Temple's bound for H₇⁶⁺ as a piece of the square lattice

Nuclei 1–7, each of charge 1, are fixed in the xy plane at (0,0), (1,0), (1,1), (1,2), (2,2), (3,2) and (3,3), in units of 1.2. An electron in ℝ³, at distances r₁, …, r₇ from them, has H = −½Δ − 1/r₁ − … − 1/r₇ in atomic units. We enclose its ground energy E from a trial function's mean ⟨H⟩ and variance σ².

Bounds are rounded outwards (lower ones down, upper ones up), and gaps come from the printed numbers. Each basis's ⟨H⟩ and Eckart's numerator are rounded up, and ρ and Eckart's denominator down.

The point group C₂v makes the sites within {1,7}, {2,6} and {3,5} equivalent. The distances, which the sums use unrounded, are
site | to 1 | to 2 | to 3 | to 4 | to 5 | to 6 | to 7 | others' charge/distance, summed | ⟨H⟩ in its 1s orbital
1 | 0 | 1.2 | 1.70 | 2.68 | 3.39 | 4.33 | 5.09 | 2.52 | −2.79
2 | 1.2 | 0 | 1.2 | 2.4 | 2.68 | 3.39 | 4.33 | 2.98 | −3.13
3 | 1.70 | 1.2 | 0 | 1.2 | 1.70 | 2.68 | 3.39 | 3.51 | −3.57
4 | 2.68 | 2.4 | 1.2 | 0 | 1.2 | 2.4 | 2.68 | 3.25 | −3.38

The ground state has no node, so the group leaves it unchanged, and all trial functions below are invariant too. If ρ is at most the next level of that symmetry, then ⟨(H−E)(H−ρ)⟩ ≥ 0, so E ≥ ⟨H⟩ − σ²/(ρ − ⟨H⟩) once ⟨H⟩ < ρ. Birman–Schwinger with N Sturmian shells on each of the 7 sites and a bounded tail certifies these floors under the first three such levels:
N | lowest | second | third | time
2 | −5.18 | −4.83 | −4.42 | 30 ms
4 | −4.18 | −3.41 | −2.87 | 30 ms
6 | −4.08 | −3.16 | −2.68 | 80 ms
8 | −4.06 | −3.12 | −2.64 | 0.2 s
12 | −4.051 | −3.095 | −2.627 | 2.9 s
So take ρ = −3.1.

As a first trial function u, add up
2e^(−2rᵢ²) for i = 1,7;
−e^(−0.25rᵢ²) + 4e^(−2rᵢ²) for i = 2,6;
4e^(−0.25rᵢ²) + 10e^(−2rᵢ²) for i = 3,5;
−2e^(−0.25r₄²) + 8e^(−2r₄²).
With T = −½Δ and V = T − H, normalized u has ⟨T⟩ = 0.951, ⟨V⟩ = 4.910, ‖Tu‖² = 2.92, 2⟨Tu,Vu⟩ = 12.67 and ⟨V²⟩ = 26.59. So ⟨H⟩ is in [−3.959, −3.958] and σ² = ‖Hu‖² − ⟨H⟩² ≈ 2.92 − 12.67 + 26.59 − 15.67, from unrounded integrals, is at most 1.17, which gives E ≥ −3.959 − 1.17/0.858 ≥ −5.33.

Now give each site Gaussians with exponents 0.05×2.5ʲ, j = 0–31 for s, 1–10 for p, 1–6 for d and 2–4 for f, and keep their combinations of that symmetry; the interval integrals take 18 s. Temple uses the Ritz vector, and Lehmann's bound is Temple's maximized over the basis, which grows in j or in angular momentum, whichever gives the smaller σ². The split is the percentage of σ² within 0.08 of a site, from 0.08 to 0.8, and beyond 0.8 (uncertified).
basis | size | ⟨H⟩ | σ² ≤ | split | Temple | Lehmann | its gap/(−E)
s, j≤3 | 16 | −3.978 | 0.963 | 37/52/11 | −5.08 | −4.98 | 25%
s, j≤6 | 28 | −4.037 | 0.458 | 77/20/3 | −4.53 | −4.48 | 11%
s, j≤10 | 44 | −4.039 | 0.131 | 56/33/11 | −4.18 | −4.17 | 3.2%
s, j≤15 | 64 | −4.0391 | 0.0675 | 16/62/22 | −4.111 | −4.099 | 1.5%
sp, j≤15 | 134 | −4.0472 | 0.0154 | 54/31/15 | −4.064 | −4.062 | 0.37%
spd, j≤15 | 200 | −4.04786 | 0.00796 | 99/1/<1 | −4.0563 | −4.0561 | 0.20%
spd, j≤20 | 220 | −4.047861 | 0.000897 | 89/8/3 | −4.04881 | −4.04878 | 0.023%
spd, j≤25 | 240 | −4.047861 | 0.000195 | 49/36/15 | −4.04807 | −4.04804 | 0.0044%
spd, j≤31 | 264 | −4.0478615 | 0.000119 | 16/59/25 | −4.047988 | −4.047954 | 0.0023%
spdf, j≤31 | 306 | −4.0478640 | 5.15×10⁻⁵ | 17/58/25 | −4.047919 | −4.047910 | 0.0011%
In the last row Temple's bound is 5.15×10⁻⁵/0.948 ≈ 5.4×10⁻⁵ under ⟨H⟩, and beats the Sturmian floor −4.051.

Raising the top exponent from 46566 to 4.5×10⁶ divides σ² by 8.9 and lifts Temple's bound by 0.0075, while the unrounded ⟨H⟩ moves by 6×10⁻⁹. A missing cusp costs variance in proportion to (charge × ψ)² at the site. The best ψ has |ψ| = 0.11 at {1,7}, |ψ| = 0.23 at {2,6}, |ψ| = 0.54 at {3,5} and |ψ| = 0.48 at {4}, which, counting every site, predicts shares of 3%, 11%, 62% and 24%; within 0.08 of the sites, the row spd, j≤15 has 3%, 11%, 62% and 24% (rounded to total 100%).

Leaving out some of the 306 functions moves the two unrounded bounds as follows:
left out | ⟨H⟩ rises by | Lehmann falls by
j>10 | 5.9×10⁻⁶ | 0.077
exponents up to 0.125 | 1.5×10⁻⁶ | 8.2×10⁻⁶
p | 0.00031 | 0.0065
d | 0.00045 | 0.0046
f | 2.4×10⁻⁶ | 4.5×10⁻⁵
those on {1,7} | 0.00096 | 0.0014
those on {2,6} | 0.0035 | 0.0037
those on {3,5} | 0.024 | 0.37
those on {4} | 0.0069 | 0.0083

The second level's floor from N = 2, −4.83, is under E itself and can't serve as ρ. With ρ = −3.41 from N = 4, Temple's last gap would be 8.1×10⁻⁵ in place of 5.4×10⁻⁵. Ignoring symmetry, ρ couldn't exceed the first excited level, about −3.551 (uncertified), which would widen the gap at least 1.9-fold. Lehmann's method with two levels under ρ = −2.63 gives E ≥ −4.047895. Its floor for the second level of this symmetry, with the second Ritz value, puts that level in [−3.08936, −3.08923], which is [0.95850, 0.95867] above E. By Eckart's inequality, at most (⟨H⟩ − E)/(ρ − E) ≤ 3.1×10⁻⁵/0.947 ≤ 3.3×10⁻⁵ of the last Ritz vector's squared norm lies outside the true state. Altogether −4.047895 ≤ E ≤ −4.047864.